Which solvable potential comes closest to a sum of two powers?

In the continuum in three dimensions, H = −∇² + V(r) (ħ = 1, mass ½), with V(r) = r^(3/2) + 15r. With n radial nodes, bound the levels (n = 0, ℓ = 0), (n = 1, ℓ = 0), (n = 0, ℓ = 2) and (n = 2, ℓ = 0) by pointwise comparison with solvable potentials. Errors, in brackets, are relative to the kinetic energy.

Bounds are rounded outwards (lower ones down, upper ones up). Errors and the gap come from the printed numbers.

Let U be V plus the centrifugal term. If U − W ≥ c everywhere, min–max puts each level above c plus W's level, and U − W ≤ c puts it below. Each c is proved in interval arithmetic, for rounded parameters. Only some of the forms tried are listed. On each side the last is the best, leaving aside any that barely improves on a simpler one. Errors are measured from the middle of the node count's interval.

For n = 0, ℓ = 0, U = r^(3/2) + 15r, and a validated node count gives 14.749 < E < 14.750, with a kinetic energy near 5.00.
- The Coulomb form, W = s(s − 1)/r² − b/r, has the level −b²/(2n + 2s)². With s = 1 and b = 4.02: W = −4.02/r and U − W ≥ 15.893, tightest at r ≈ 0.50. Adding −(4.02/2)² ≈ −4.040 gives E ≥ 11.85 (58%).
- The Pöschl–Teller form, W = α²s(s − 1)/sinh²(αr) − α²b(b + 1) sech²(αr), has the level −α²(b − s − 2n)² if b > s + 2n. With α = 0.95, s = 0.95 and b = 4.56: W = −0.04286875/sinh²(0.95r) − 22.881624 sech²(0.95r) and U − W ≥ 26.25, tightest at r ≈ 0.25 and 0.83. Adding −(0.95·3.61)² ≈ −11.761 gives E ≥ 14.48 (5.4%).
- From below, the search found no gain from moving s away from 1 in the Coulomb form.
- The oscillator form, W = s(s − 1)/r² + b²r², has the level b(4n + 2s + 1). With s = 1 and b = 3.53: W = 12.4609r² and U − W ≤ 5.01, tightest at r ≈ 0.65. Adding 3.53·3 ≈ 10.590 gives E ≤ 15.60 (17%).
- The trigonometric Rosen–Morse form, W = s(s − 1)α²/sin²(αr) − bα cot(αr), has the level −b²/(2n + 2s)² + α²(n + s)² inside a wall at π/α. With α = 1.9, s = 1.35 and b = 4.26: W = 1.705725/sin²(1.9r) − 8.094 cot(1.9r) and U − W ≤ 11.482, tightest at r ≈ 0.27 and 0.89. Adding 2.565² − (4.26/2.7)² ≈ 4.090 gives E ≤ 15.58 (17%).
- From above, the search found no gain from moving s away from 1 in the oscillator form.
The gap is 22%. This is how far the two best curves lie from U:
r | 0.16 | 0.33 | 0.59 | 0.9 | 1.3
probability inside r | 2% | 15% | 51% | 85% | 98%
Pöschl–Teller, below | 0.42 | 0.08 | 0.14 | 0.02 | 1.33
trigonometric Rosen–Morse, above | 2.25 | 0.13 | 0.37 | 0.001 | 5.09

For n = 1, ℓ = 0, U = r^(3/2) + 15r, and a validated node count gives 26.085 < E < 26.086, with a kinetic energy near 8.89.
- Pöschl–Teller, with α = 0.64, s = 0.94 and b = 9.01: W = −0.02310144/sinh²(0.64r) − 36.94186496 sech²(0.64r) and U − W ≥ 40.767, tightest at r ≈ 0.23 and 1.4. Adding −(0.64·6.07)² ≈ −15.092 gives E ≥ 25.67 (4.7%).
- Oscillator, with s = 1 and b = 2.71: W = 7.3441r² and U − W ≤ 8.774, tightest at r ≈ 1.1. Adding 2.71·7 ≈ 18.970 gives E ≤ 27.75 (19%).
- Trigonometric Rosen–Morse, with α = 1.3, s = 1.63 and b = 8.06: W = 1.735461/sin²(1.3r) − 10.478 cot(1.3r) and U − W ≤ 18.173, tightest at r ≈ 0.29 and 1.5. Adding 3.419² − (8.06/5.26)² ≈ 9.342 gives E ≤ 27.52 (16%).

For n = 0, ℓ = 2, U = r^(3/2) + 15r + 6/r², and a validated node count gives 27.0745 < E < 27.0746, with a kinetic energy near 9.23.
- Coulomb, with s = 3 and b = 17.4: W = 6/r² − 17.4/r and U − W ≥ 33.388, tightest at r ≈ 1.0. Adding −(17.4/6)² ≈ −8.410 gives E ≥ 24.97 (23%).
- Pöschl–Teller, with α = 0.48, s = 2.85 and b = 13.3: W = 1.214784/sinh²(0.48r) − 43.819776 sech²(0.48r) and U − W ≥ 52.1555, tightest at r ≈ 1.4. Adding −(0.48·10.45)² ≈ −25.1603 gives E ≥ 26.995 (0.86%).
- Oscillator, with s = 3 and b = 2.7: W = 6/r² + 7.29r² and U − W ≤ 8.844, tightest at r ≈ 1.1. Adding 2.7·7 ≈ 18.900 gives E ≤ 27.75 (7.3%).
- Trigonometric Rosen–Morse, with α = 0.95, s = 3.82 and b = 18: W = 9.722091/sin²(0.95r) − 17.1 cot(0.95r) and U − W ≤ 19.613, tightest at r ≈ 0.74 and 1.4. Adding 3.629² − (18/7.64)² ≈ 7.619 gives E ≤ 27.24 (1.8%).

For n = 2, ℓ = 0, U = r^(3/2) + 15r, and a validated node count gives 35.488 < E < 35.489, with a kinetic energy near 12.1.
- Pöschl–Teller, with α = 0.52, s = 0.95 and b = 12.8: W = −0.012844/sinh²(0.52r) − 47.763456 sech²(0.52r) and U − W ≥ 51.498, tightest at r ≈ 0.21 and 1.8. Adding −(0.52·7.85)² ≈ −16.663 gives E ≥ 34.83 (5.4%).
- Oscillator, with s = 1 and b = 2.36: W = 5.5696r² and U − W ≤ 11.81, tightest at r ≈ 1.5. Adding 2.36·11 ≈ 25.96 gives E ≤ 37.8 (19%).
- Trigonometric Rosen–Morse, with α = 1, s = 2.01 and b = 13.2: W = 2.0301/sin²(r) − 13.2 cot(r) and U − W ≤ 24.37, tightest at r ≈ 0.34 and 1.9. Adding 4.01² − (13.2/8.02)² ≈ 13.37 gives E ≤ 37.8 (19%).

By these comparisons, the step from (n = 1, ℓ = 0) up to (n = 0, ℓ = 2) is between −0.6 and 1.6, which leaves their order open.